Second-order bounds on the Si–As midpoint density in SiAs

SiAs has a bond of 2.19 Å, with z pointing from Si to As. Ĥ is the Coulomb Hamiltonian of 9 electrons (38 more are frozen) in 8 orbitals: 10σ² 11σ² 12σ² 5π³ of Hartree–Fock (ROHF) in cc-pVTZ, and the 3 virtual combinations closest to the STO-3G space. Its rounded integrals define a finite-basis problem, not the continuum one. Energies are in Eh, with totals counted from E(ROHF) = −2523.130 Eh. The spin-averaged Fock levels are 10σ −0.775 (70% on As), 11σ −0.527 (61% on Si), 12σ −0.335 (52% on Si), 5π −0.308/−0.183, 6π 0.127/0.142 and 13σ 0.378 (57% on Si). Percentages are uncertified weights of orbitals on atoms and, below, of vectors in excitations i → a of the ROHF determinant (only the largest are listed).

ψ is the lowest of 588 ²B₂ states (in C₂v), and A is the Si–As midpoint density, the density of all electrons halfway between those nuclei (in a₀⁻³). Operators are projected on these states. Enclose ⟨A⟩ in ψ with a width quadratic in the error of the trial states φ: Ritz vectors in the Hartree–Fock determinant's Krylov spaces. A sharp floor under the second level may be used. Bounds are rounded outwards. Widths are taken from the printed bounds; other table entries, intermediate steps and diagnostics use unrounded values.

As exceptions, shares of the width and ratios quoted in the text come from the printed numbers. The bound s on the sine of φ's angle to ψ is rounded up.

The one-electron matrix of A has the rounded eigenvalues 0 (×7), 0.0582, and the frozen electrons add 0.0028. Filling the unrounded ones from either end with 5 up spins and 4 down spins gives A₋ = 0.002 ≤ A ≤ A₊ = 0.12. The second ²B₂ level (93% 5π → 6π), rounded down, is β = 0.108. A verified Cholesky factorization of Ĥ − β plus a rank-one term proves that only ψ lies below it (this step needs the whole matrix, and is not timed below). Let E and a be the means in φ, r = (Ĥ − E)φ, σ = ‖r‖ and f = (A − a)φ. By Temple and Eckart, the sine of φ's angle to ψ is at most s = σ/√(σ² + (β − E)²).

For x ⊥ φ, subtracting [Ĥ, |x⟩⟨φ| − |φ⟩⟨x|] from A leaves ⟨A⟩ unchanged since ψ is an eigenstate (the hypervirial theorem). In φ, the mean becomes a′ = a − 2⟨r, x⟩ and the spread ρ = ‖f − Kx‖, where K is Ĥ − E projected off φ. Splitting ψ along and across φ then puts ⟨A⟩ between a′ ∓ 2sρ + s²(A∓ − a′ ∓ 2σ‖x‖), and solving Kx ≈ f removes the term linear in s.

Krylov 8 has E = −0.0577 and σ = 0.006499, so s = 0.006499/√(0.006499² + 0.1657²) ≈ 0.0392. It has a = 0.117755, ‖f‖ = 0.01008 and ⟨r, f⟩ = 1.06×10⁻⁶. On f, K has mean 1.1424 and root mean square 1.1855, so the best multiple is x = (1.1424/1.1855²) f = 0.813 f, with ρ = 0.01008×√(1 − (1.1424/1.1855)²) ≈ 0.00269. With x minimizing ρ among m vectors f, Kf, …:
m | ms | ρ | ‖x‖ | a′ | 2sρ | lower | upper
0 | – | 0.0101 | 0 | 0.117755 | 0.000790 | 0.1167 | 0.1186
1 | 1 | 0.00269 | 0.00820 | 0.117753 | 0.000211 | 0.11736 | 0.11797
2 | 5 | 0.00124 | 0.00952 | 0.117745 | 9.69×10⁻⁵ | 0.11746 | 0.11785
4 | 8 | 0.000501 | 0.0103 | 0.117740 | 3.93×10⁻⁵ | 0.11752 | 0.11779
8 | 12 | 8.61×10⁻⁵ | 0.0107 | 0.117739 | 6.75×10⁻⁶ | 0.11755 | 0.11775
16 | 17 | 2.17×10⁻⁶ | 0.0107 | 0.117739 | 1.70×10⁻⁷ | 0.11756 | 0.11775

At m = 8 the bounds are 0.117739 − 6.75×10⁻⁶ − 0.00154×(0.1157 + 0.00014) and 0.117739 + 6.75×10⁻⁶ + 0.00154×(0.0023 + 0.00014). The two terms in ρ are then 6.8% of the width, against 83% at m = 0. The last x is 23% 12σ 5π → 6π 13σ, 13% 10σ 5π → 6π 13σ and 9.4% 12σ² → 13σ², and its largest contributions to a′ − a are −9.9×10⁻⁶ (12σ 5π → 6π 13σ), −4.7×10⁻⁶ (5π → 6π) and 3.7×10⁻⁶ (10σ 12σ → 13σ²).

Diagonalization gives 0.1177378, from which these errors are counted. Each row uses the first m within 15% of its best width (before clipping to A's range), and the last column divides its width by 0.00135, the distance from ROHF's 0.11909 to the uncertified true 0.11774 (A₋ or A₊ marks a bound no better than that):
φ | dimension | σ | s | error of a | of the last a′ | width at m = 0 | m used | lower | upper | relative width
ROHF | 1 | 0.231 | 0.906 | 0.0013 | 0.0013 | 0.11 | 0 | 0.01 | A₊ | 81
Krylov 2 | 2 | 0.0993 | 0.535 | −7.1×10⁻⁵ | 0.00015 | 0.048 | 2 | 0.082 | A₊ | 28
Krylov 4 | 4 | 0.0310 | 0.186 | −0.00010 | 2.1×10⁻⁵ | 0.011 | 4 | 0.1135 | 0.1182 | 3.5
Krylov 6 | 6 | 0.0146 | 0.0879 | 7.0×10⁻⁵ | 4.3×10⁻⁶ | 0.0045 | 8 | 0.11683 | 0.11778 | 0.70
Krylov 8 | 8 | 0.00650 | 0.0392 | 1.7×10⁻⁵ | 8.3×10⁻⁷ | 0.0019 | 8 | 0.11755 | 0.11775 | 0.15
Krylov 12 | 12 | 0.00124 | 0.00748 | −2.3×10⁻⁶ | 3.2×10⁻⁸ | 0.00032 | 16 | 0.1177313 | 0.1177381 | 0.0050

For ROHF the commutator gains less than 15%. From Krylov 2 to Krylov 12, s falls 72-fold, the plain width 150-fold and the corrected one 5600-fold. The ROHF value, 0.11908592, is first excluded by Krylov 4, and Krylov 12 proves that correlation in this space lowers ⟨A⟩ by 0.0013478 to 0.0013547 a₀⁻³. Of the uncertified shift, −0.00135, changes of occupation (chiefly 11σ −0.028, 12σ −0.028, 5π −0.070, 6π +0.107 and 13σ +0.029) supply −0.00111. The other −0.00024 is off-diagonal, A_pq times the density matrix, with its largest terms from 10σ–12σ (2×0.0274×(−0.00302) ≈ −0.00017), 10σ–11σ (2×0.00958×(−0.00769) ≈ −0.00015) and 11σ–12σ (2×0.00874×0.00707 ≈ 0.00012).

Changing Si–As from 2.19 Å, with new orbitals, Krylov 12 gives:
Si–As | ROHF | range | s | m | ρ | a′ | lower | upper
1.90 Å | 0.1745 | [0.011, 0.175] | 0.0032 | 16 | 2.3×10⁻⁶ | 0.1733546 | 0.1733529 | 0.1733547
2.60 Å | 0.0695 | [0.0004, 0.0695] | 0.030 | 16 | 5.7×10⁻⁶ | 0.067920 | 0.067860 | 0.067922
3.00 Å | 0.0408 | [0, 0.0413] | 0.087 | 16 | 2.2×10⁻⁵ | 0.03959 | 0.03928 | 0.03961
3.50 Å | 0.0186 | [0, 0.0205] | 0.51 | 8 | 0.00043 | 0.0184 | 0.0129 | 0.0197

So ⟨A⟩ falls at each step from 1.90 Å to 3.50 Å.